Ground-state phase diagram of the Ising model on the lattice of corner-sharing octahedra

The infinite lattice of corner-sharing octahedra consists of the integer points (x, y, z) with exactly one odd coordinate, with metric R² = x² + y² + z². Each site has a spin σ = ±1, and H = Σ J σᵢσⱼ − Σ h σᵢ, counting each pair once, with couplings labelled by symmetry class.

class | R² | example | pairs per site
1 | 2 | (1,0,0) to (0,1,0) | 4
2′ | 4 | (−1,0,0) to (1,0,0), ends share 4 class-1 neighbours | 1

Bound the ground-state energy per site, E₀, for all real J₁, J₂′ and h.

With spatial averages M = ⟨σ⟩ and C = ⟨σᵢσⱼ⟩, the energy per site is E = −hM + 4J₁C₁ + J₂′C₂′. An inequality that holds in every state of a small cluster can be averaged over all the cluster's symmetry images. That makes it a linear constraint on these moments in any configuration, periodic or not. Below, a, b, c, … are the values on a cluster's sites, in order, and brackets give the classes of their pairs. A star marks the image under reversal of all spins.

On the pair a (−1,0,0), b (1,0,0) [in class 2′], L₁ = ⟨(1−a)(1−b)⟩ = 1 − 2M + C₂′ ≥ 0.
On (1,0,0), (0,1,0) [in class 1], L₂ = ⟨(1−a)(1−b)⟩ = 1 − 2M + C₁ ≥ 0.
On the right triangle a (−1,0,0), b (1,0,0), c (0,1,0) [ac, bc in class 1; ab in 2′], ⟨(a+b−c)²⟩ = 3 − 4C₁ + 2C₂′ ≥ 1, as the sum is odd, so L₃ = 1 − 2C₁ + C₂′ ≥ 0.
On (1,0,0), (0,1,0), (0,0,1) [all pairs in class 1], (a+b+c)² ≥ 1 gives L₄ = 1 + 3C₁ ≥ 0.
On the regular octahedron a (0,0,−1), b (0,−1,0), c (−1,0,0), d (1,0,0), e (0,1,0), f (0,0,1) [ab, ac, ad, ae, bc, bd, bf, ce, cf, de, df, ef in 1; af, be, cd in 2′], ⟨(a+b+c+d+e+f−1)²⟩ = 7 − 12M + 24C₁ + 6C₂′ ≥ 1, so L₅ = 1 − 2M + 4C₁ + C₂′ ≥ 0.
On the sites of L₅, ⟨(a+b+c+d+e+f−3)²⟩ = 15 − 36M + 24C₁ + 6C₂′ ≥ 1, so L₆ = 7 − 18M + 12C₁ + 3C₂′ ≥ 0.

These and their starred images, with the obvious 1 − C₂′ ≥ 0, enclose a polytope with 10 vertices, listed here up to reversal. As E is linear, its least value at a vertex bounds E₀ from below.

vertex | k with Lₖ = 0 | M | C₁ | C₂′ | E
I | 1, 2, 3 | 1 | 1 | 1 | 4J₁ + J₂′ − h
II | 2, 4, 5, 6 | 1/3 | −1/3 | 1 | (3J₂′ − 4J₁ − h)/3
III | 1, 2, 6 | 2/3 | 1/3 | 1/3 | (4J₁ + J₂′ − 2h)/3
IV | 1, 5, 6 | 1/3 | 0 | −1/3 | (−J₂′ − h)/3
V | 1, 1*, 3, 5, 5* | 0 | 0 | −1 | −J₂′
VI | 4, 5, 5* | 0 | −1/3 | 1/3 | (J₂′ − 4J₁)/3

Periodic structures realize these:
I: σ = +1 everywhere.
II: σ = −1 only where x ≡ 1 mod 2 (3-site cell).
III: σ = −1 only at (0,0,1), with periods (2,2,0), (2,0,2), (0,2,2) (6-site cell).
IV: σ = −1 only at (0,1,0), (1,0,2), with periods (2,2,0), (2,0,2), (0,2,2) (6-site cell).
V: σ = −1 only where x + y + z ≡ 1 mod 4 (6-site cell).
VI: σ = −1 only at (0,1,0), (0,0,1), (0,0,3), with periods (2,2,0), (2,0,2), (0,2,2) (6-site cell).

As all 10 are realized, the bound is always exact. A realized vertex is a ground state wherever no adjacent vertex (in brackets) is lower:
I: h ≥ 0 (I*), h ≥ 8J₁ (II), h ≥ 8J₁ + 2J₂′ (III), h ≥ 4J₁ + 2J₂′ (V).
II: 8J₁ ≥ h (I), h ≥ 0 (II*), 8J₁ ≥ 2J₂′ + h (III), J₁ ≥ J₂′ (IV), h ≥ 2J₂′ (VI).
III: 8J₁ + 2J₂′ ≥ h (I), 2J₂′ + h ≥ 8J₁ (II), h ≥ 4J₁ + 2J₂′ (IV).
IV: J₂′ ≥ J₁ (II), 4J₁ + 2J₂′ ≥ h (III), h ≥ 2J₂′ (V).
V: 4J₁ + 2J₂′ ≥ h (I), 4J₁ + 2J₂′ + h ≥ 0 (I*), 2J₂′ ≥ h (IV), 2J₂′ + h ≥ 0 (IV*), J₂′ ≥ J₁ (VI).
VI: 2J₂′ ≥ h (II), 2J₂′ + h ≥ 0 (II*), J₁ ≥ J₂′ (V).

The last table starts from the box in which each moment has its own range, and admits the Lₖ by cluster size. It counts the region's vertices and those that a structure realizes. The searches whose results were kept took 0.01 s, with candidate clusters and inequalities already listed.

inequalities | vertices | realized | relative volume
none | 8 | 2 | 5.68
up to 2 sites | 5 | 2 | 1.89
up to 3 sites | 8 | 5 | 1.14
up to 6 sites | 10 | 10 | 1.00